Beyond T2 with three-electron density matrices: cis-diazene (HNNH) with N1–H1 at 1.5 Å, (6e, 6o)

The model geometry is planar C2v, with these bond lengths in Å: N1–N2 1.23; N1–H1, N2–H2 1.04. Angle: H1–N1–N2 113°. Dihedral: H1–N1–N2–H2 0°. From there N1–H1 is set to 1.5 Å, the pieces moving rigidly. H is the Coulomb Hamiltonian of 6 electrons in the 6 natural orbitals of a ¹A′ CASSCF/cc-pVDZ solution, with 5 inner orbitals (5 a′) kept full. This finite model is defined by its integrals in double precision, and its lower bounds say nothing about the continuum.

Orbitals (Cs labels; main atomic weights):
1 (a′): σ(N2–H2); N2 2p 57%, H2 1s 34%
2 (a″): π(N1–N2); N2 2p 51%, N1 2p 49%
3 (a′): σ(N1–H1); N1 2p 49%, H1 1s 46%
4 (a′): σ*(N1–H1); H1 1s 51%, N1 2p 40%
5 (a″): π*(N1–N2); N1 2p 51%, N2 2p 49%
6 (a′): σ*(N2–H2); H2 1s 56%, N2 2p 28%

The determinant Φ with occupations |222000⟩ lies at −109.9240 hartree. E is H's lowest singlet eigenvalue, in millihartree (mEh) from there, and −E will be called the correlation energy. How much of the gap that the two-electron conditions leave do the four three-electron conditions close, and which of them matter?

Energy bounds are rounded outwards (lower ones down, upper ones up). The gaps and percentages that follow come from the printed numbers, except the last sentence's shares, which are rounded to add up to 100%.

⟨H⟩ is linear in the one- and two-electron density matrices (the moments), so its minimum under conditions that every state obeys is a lower bound, here certified in interval arithmetic. The minimizing moments are called the optimum. With annihilators a, occupations n = a†a and their total N, ⟨B†B⟩ ≥ 0 for any linear combination B of monomials aa (D), a†a† (Q) or a†a (G). For aaa (T1) or a†aa (T2), the three-electron terms cancel in ⟨B†B + BB†⟩ ≥ 0. The moments are spin-invariant, and obey the sum rules ⟨X(N − 6)⟩ = ⟨XS_z⟩ = 0 for X = 1 or a†a.

Full CI (95 ¹A′ functions) gives a state Ψ with the leading weights |222000⟩ 0.882, |220200⟩ 0.054, |202020⟩ 0.042, |022002⟩ 0.0079, |211110⟩ 0.0036, |200220⟩ 0.0029. Ψ proves E ≤ −117.1587 and is numerically exact, so a lower bound's gap to that is its own slack. With two-electron moments alone:
conditions | E ≥ | gap | gap over −E | seconds
DQG | −125.76 | 8.6013 | 7.3% | 0.2
DQG+T1 | −119.27 | 2.1113 | 1.8% | 0.3
DQG+T1+T2 | −117.521 | 0.3623 | 0.31% | 1.1

T1 and T2 each ask only that a sum of two squares be positive. With three-electron moments as further unknowns, each square can be held positive alone: ⟨B†B⟩ ≥ 0 for B of type aaa (D3) and a†a†a† (Q3), which add up to T1, and a†aa (E3) and a†a†a (F3), which add up to T2. The sum rules, now also with X = a†a†aa, tie the 20 electron triples to the 15 pairs. The unknowns grow from 204 to 1,579, and the new conditions are matrices of these sizes, by spatial symmetry.
operators | a′ | a″
D3, Q3, spin 1/2 | 36 | 34
D3, Q3, spin 3/2 | 8 | 12
E3, F3, spin 1/2 | 112 | 104
E3, F3, spin 3/2 | 44 | 46

Each line below adds some of them to DQG+T1+T2. An eigenvalue is the least value of a condition's mean square over B with coefficients of norm 1, and the last column has those below −10⁻⁵ of the conditions left out, at the optimum found. That optimum is uncertified. Its three-electron moments do not enter ⟨H⟩ and need not be unique, so one violated inequality can sometimes be mended at no cost, even where the whole condition cannot.
added | E ≥ | gap over −E | share of the DQG+T1+T2 gap closed | seconds | eigenvalues
D3 and Q3 | −117.521 | 0.31% | 0% | 7.5 | E3 −0.0028, F3 −0.0030
E3 | −117.2022 | 0.037% | 88% | 9.8 | D3 −0.00002, Q3 −0.00026, F3 −0.00034
F3 | −117.2008 | 0.036% | 88% | 7.4 | D3 −0.00057, Q3 −0.00002, E3 −0.00063
E3 and F3 | −117.1704 | 0.010% | 97% | 7.7 | –
all four | −117.1697 | 0.0094% | 97% | 9.7 | –

With D3 and Q3, the optimum violates F3, for example on orbitals 1 [σ(N2–H2)], 3 [σ(N1–H1)] and 6 [σ*(N2–H2)]. Take B₁ = a†₃↑a†₆↑a₁↓ and B₂ = a†₁↑a†₃↑a₆↓.
rounded mean of | Ψ | optimum
B₁†B₁ = n₁↓(1−n₃↑)(1−n₆↑) = n₁↓ − n₁↓n₃↑ − n₁↓n₆↑ + n₁↓n₃↑n₆↑ | 0.05877 | 0.05920
B₂†B₂ = (1−n₁↑)(1−n₃↑)n₆↓ | 0.00062 | 0.00046
B₁†B₂ = (1−n₃↑)a†₁↑a†₁↓a₆↓a₆↑ | −0.00586 | −0.00594
In the last column the cross term's size exceeds the Cauchy–Schwarz limit √(0.05920×0.00046) = 0.00522. For B = B₁ + 8B₂, ⟨B†B⟩ = 0.05920 + 64×0.00046 − 16×0.00594 = −0.00640, against 0.00469 in Ψ. T2 lets this pass, because the optimum's ⟨BB†⟩ is about 58, which makes up for it. Imposing this 2×2 block alone gains next to nothing.

With E3, the optimum violates F3, for example on orbitals 1 [σ(N2–H2)], 3 [σ(N1–H1)], 4 [σ*(N1–H1)] and 5 [π*(N1–N2)]. Take B₁ = a†₄↑a†₄↓a₅↓, B₂ = a†₃↑a†₃↓a₅↓ and B₃ = a†₁↑a†₁↓a₅↓.
rounded mean of | Ψ | optimum
B₁†B₁ = (1−n₄↑)(1−n₄↓)n₅↓ = n₅↓ − n₄↑n₅↓ − n₄↓n₅↓ + n₄↑n₄↓n₅↓ | 0.044362 | 0.044351
B₂†B₂ = (1−n₃↑)(1−n₃↓)n₅↓ | 0.003024 | 0.003020
B₃†B₃ = (1−n₁↑)(1−n₁↓)n₅↓ | 0.000648 | 0.000656
B₁†B₂ = n₅↓a†₃↑a†₃↓a₄↓a₄↑ | −0.011442 | −0.011424
B₁†B₃ = n₅↓a†₁↑a†₁↓a₄↓a₄↑ | −0.000296 | −0.000434
B₂†B₃ = n₅↓a†₁↑a†₁↓a₃↓a₃↑ | 0.000161 | 0.000376
For B = B₁ + 4B₂ − 2B₃, the last column gives ⟨B†B⟩ = 0.044351 + 16×0.003020 + 4×0.000656 − 8×0.011424 + 4×0.000434 − 16×0.000376 = −0.000377, against 0.002410 in Ψ. T2 lets this pass, because the optimum's ⟨BB†⟩ is about 16, which makes up for it. Imposing this 3×3 block alone gains next to nothing.

With F3, the optimum violates E3, for example on orbitals 1 [σ(N2–H2)], 2 [π(N1–N2)], 3 [σ(N1–H1)], 4 [σ*(N1–H1)] and 6 [σ*(N2–H2)]. Take B₁ = a†₂↓a₁↓a₁↑, B₂ = a†₂↓a₃↓a₃↑, B₃ = a†₂↓a₄↓a₄↑ and B₄ = a†₂↓a₆↓a₆↑.
rounded mean of | Ψ | optimum
B₁†B₁ = n₁↑n₁↓(1−n₂↓) = n₁↑n₁↓ − n₁↑n₁↓n₂↓ | 0.04710 | 0.04713
B₂†B₂ = (1−n₂↓)n₃↑n₃↓ | 0.04488 | 0.04490
B₃†B₃ = (1−n₂↓)n₄↑n₄↓ | 0.00309 | 0.00309
B₄†B₄ = (1−n₂↓)n₆↑n₆↓ | 0.00060 | 0.00060
B₁†B₂ = (1−n₂↓)a†₁↑a†₁↓a₃↓a₃↑ | 0.00010 | 0.00013
B₁†B₃ = (1−n₂↓)a†₁↑a†₁↓a₄↓a₄↑ | −0.00028 | −0.00049
B₁†B₄ = (1−n₂↓)a†₁↑a†₁↓a₆↓a₆↑ | −0.00502 | −0.00503
B₂†B₃ = (1−n₂↓)a†₃↑a†₃↓a₄↓a₄↑ | −0.01142 | −0.01138
B₂†B₄ = (1−n₂↓)a†₃↑a†₃↓a₆↓a₆↑ | −0.00029 | −0.00022
B₃†B₄ = (1−n₂↓)a†₄↑a†₄↓a₆↓a₆↑ | 0.00006 | 0.00043
For B = B₁ − 2B₂ − 7B₃ + 9B₄, the last column gives ⟨B†B⟩ = 0.04713 + 4×0.04490 + 49×0.00309 + 81×0.00060 − 4×0.00013 + 14×0.00049 − 18×0.00503 − 28×0.01138 + 36×0.00022 − 126×0.00043 = −0.02236, against 0.02291 in Ψ. T2 lets this pass, because the optimum's ⟨BB†⟩ is about 112, which makes up for it. Imposing this 4×4 block alone gives E ≥ −117.2006, closing 0.5% of the gap of that rung.

The optima can be compared with Ψ. In this selection, n with no arrow counts both spins.
rounded mean of | Ψ | all four | DQG+T1+T2 | DQG
n₁ | 1.975 | 1.975 | 1.975 | 1.972
n₂ | 1.900 | 1.900 | 1.900 | 1.892
n₃ | 1.879 | 1.879 | 1.878 | 1.872
n₄ | 0.122 | 0.122 | 0.123 | 0.128
n₅ | 0.100 | 0.100 | 0.101 | 0.108
n₆ | 0.024 | 0.024 | 0.024 | 0.028
a†₄↑a†₄↓a₃↓a₃↑ | −0.232 | −0.232 | −0.232 | −0.239
a†₅↑a†₅↓a₂↓a₂↑ | −0.208 | −0.208 | −0.208 | −0.210
a†₆↑a†₆↓a₁↓a₁↑ | −0.094 | −0.094 | −0.094 | −0.100

So −117.1697 ≤ E ≤ −117.1587. The three-electron conditions divide the gap by about 0.3623/0.0110 = 33, for 8.8 times the run time. What is left is the sum of the certificate's squares in Ψ. In the one found, before rounding, F3 holds 52%, E3 holds 43%, Q3 holds 3% and the others 2%.